One qubit and two modes with rotating-wave and anisotropic coupling

With Pauli matrices X, Y, Z and untruncated oscillators a and b, in units of a's quantum,
H = Z + a†a + 0.5b†b + [(0.6X − 0.6iY)a† + h.c.] + [(0.6X − 0.3iY)b† + h.c.].
Bound the ground energy E from below, by sums of squares and by constraints on the ground state's moments.

Bounds are rounded outwards (lower ones down, upper ones up). Gaps and percentages come from the printed numbers, unless stated otherwise.

H is real and commutes with Z(−1)^(a†a + b†b). A Ritz state with up to 12 quanta gives E ≤ −1.367981, which is S ≈ 0.368 below the uncoupled level at −1.000. Dropping the squares A†A with A = 0.6X − 0.6iY + a and 0.5A†A with A = 1.2X − 0.6iY + b leaves −1.62 − 0.44Z, so E ≥ −2.0600, a gap of 1.9 S.

Any other squares A†A may be dropped too, if what remains acts on the qubit alone. Letting A combine a, a†, b, b† and qubit operators of the same symmetry gives −1.6857, closing 54% of that gap. Further terms in A, the best pair first:
Zb and Zb†: −1.4320, 91% closed (in their place, the pair with Za would reach about −1.4844).
Za and Za†: −1.4039, 95% closed.

Rounded, such a certificate is H = R + Σ Qᵢⱼvᵢ†vⱼ, with Q positive semidefinite and given by its lower triangle:
v = (X, iY, a, a†, b, b†, Za, Za†, Zb, Zb†),
Q = [0.644; −0.442, 0.644; 0.27, −0.232, 0.471; 0.03, 0.068, 0, 0.029; 0.251, −0.126, −0.025, 0.009, 0.215; 0.049, 0.024, −0.009, 0.025, 0, 0.035; −0.232, 0.27, −0.026, 0, −0.025, −0.034, 0.471; 0.068, 0.03, 0, 0.026, 0.034, 0.025, 0, 0.029; −0.126, 0.251, −0.025, 0.034, −0.033, 0, −0.025, 0.009, 0.215; 0.024, 0.049, −0.034, 0.025, 0, 0.033, −0.009, 0.025, 0, 0.035].
Expanding reproduces H's terms with oscillators, for example:
Xa: 0.27 + 0.03 + 0.27 + 0.03 = 0.6
iYa: 0.232 + 0.068 + 0.232 + 0.068 = 0.6
Xb: 0.251 + 0.049 + 0.251 + 0.049 = 0.6
iYb: 0.126 + 0.024 + 0.126 + 0.024 = 0.3
a†a: 0.471 + 0.029 + 0.471 + 0.029 = 1
b†b: 0.215 + 0.035 + 0.215 + 0.035 = 0.5
ab: −0.009 + 0.009 − 0.009 + 0.009 = 0
b†a: −0.025 + 0.025 − 0.025 + 0.025 = 0
Za†a: −2·0.026 + 2·0.026 = 0
Zab: −0.034 + 0.034 + 0.034 − 0.034 = 0
What remains is R = −1.416 − 0.002Z, whose lowest eigenvalue gives E ≥ −1.418. This short version closes 93% of the first gap.

Allowing every A that is linear in the oscillators is the same as minimizing ⟨H⟩ over moments of degree 2 with all ⟨A†A⟩ ≥ 0, and gives −1.4039. An eigenstate also has ⟨[H, O]⟩ = 0, which that optimum violates. Of the most violated cases, these four gain most, with shares from unrounded bounds:
[H, Xb] = −0.6 − 0.3Z − 0.5Xb + 2iYb + 1.2(Zab − Za†b) + 0.6(Zb² − Zb†b) has the mean 0.16. Imposed alone, it closes 24% of what is left.
[H, Xa] = −0.6 − 0.6Z − Xa + 2iYa + 1.2(Za² − Za†a) + 0.6(Zab − Zb†a) has the mean 0.099. Imposed alone, it closes 6.0% of what is left.
[H, iYb] = −0.3 − 0.6Z + 2Xb − 0.5iYb − 1.2(Zab + Za†b + Zb² + Zb†b) has the mean −0.18. Imposed alone, it closes 3.4% of what is left.
[H, iYa] = −0.6 − 0.6Z + 2Xa − iYa − 1.2(Za² + Za†a + Zab + Zb†a) has the mean −0.071. Imposed alone, it closes 1.2% of what is left.
A ground state has ⟨O†[H, O]⟩ ≥ 0 as well, since O cannot lower its energy. The cases that limit the fourth moments are
O = a²: ⟨1.2Xa†²a − 1.2iYa†²a + 2a†²a²⟩ ≤ 0.
O = ab: ⟨0.6(Xa†b†a + Xa†b†b) − 0.3iYa†b†a − 0.6iYa†b†b + 1.5a†b†ab⟩ ≤ 0.
O = b²: ⟨1.2Xb†²b − 0.6iYb†²b + b†²b²⟩ ≤ 0.

In the table O runs over the products whose commutator fits the degree, and ⟨Oᵢ†[H, Oⱼ]⟩ is a positive matrix.
constraints | moments | lower bound | gap/S | time
degree 2: squares | 17 | −1.4039 | 0.098 | 9 ms
and [H, O] | 17 | −1.3928 | 0.067 | 10 ms
and O†[H, O] | 17 | −1.3928 | 0.067 | 20 ms
degree 4: squares alone | 75 | −1.4039 | 0.098 | 40 ms
and O†[H, O] for O = a², ab, b² | 75 | −1.3744 | 0.017 | 40 ms
and [H, O] | 75 | −1.3701 | 0.0058 | 40 ms
and O†[H, O] | 75 | −1.368033 | 1.4e-4 | 70 ms
Squares of degree 4 alone gain nothing, as their quartic terms cannot cancel. The solver's residuals are bounded with the ground state's ‖aᵏψ‖ ≤ 1.2ᵏ and ‖bᵏψ‖ ≤ 1.8ᵏ, which follow from taking those powers for O. Maximizing ⟨H⟩ under the last row's constraints gives E ≤ −1.353 with no trial state.

With ⟨H⟩ held below the Ritz bound, the sixth row encloses these moments of the equal mixture of ground states:
moment | first row's optimum (uncertified) | proved
⟨Z⟩ | −0.297 | [−0.38, −0.36]
⟨Xa⟩ | −0.489 | [−0.442, −0.433]
⟨iYa⟩ | −0.181 | [−0.16, −0.14]
⟨Xb⟩ | −0.954 | [−0.88, −0.85]
⟨iYb⟩ | −0.146 | [−0.11, −0.08]
⟨a²⟩ | 0.185 | [0.166, 0.176]
⟨a†a⟩ | 0.361 | [0.305, 0.315]
⟨b†b⟩ | 1.136 | [0.95, 1.00]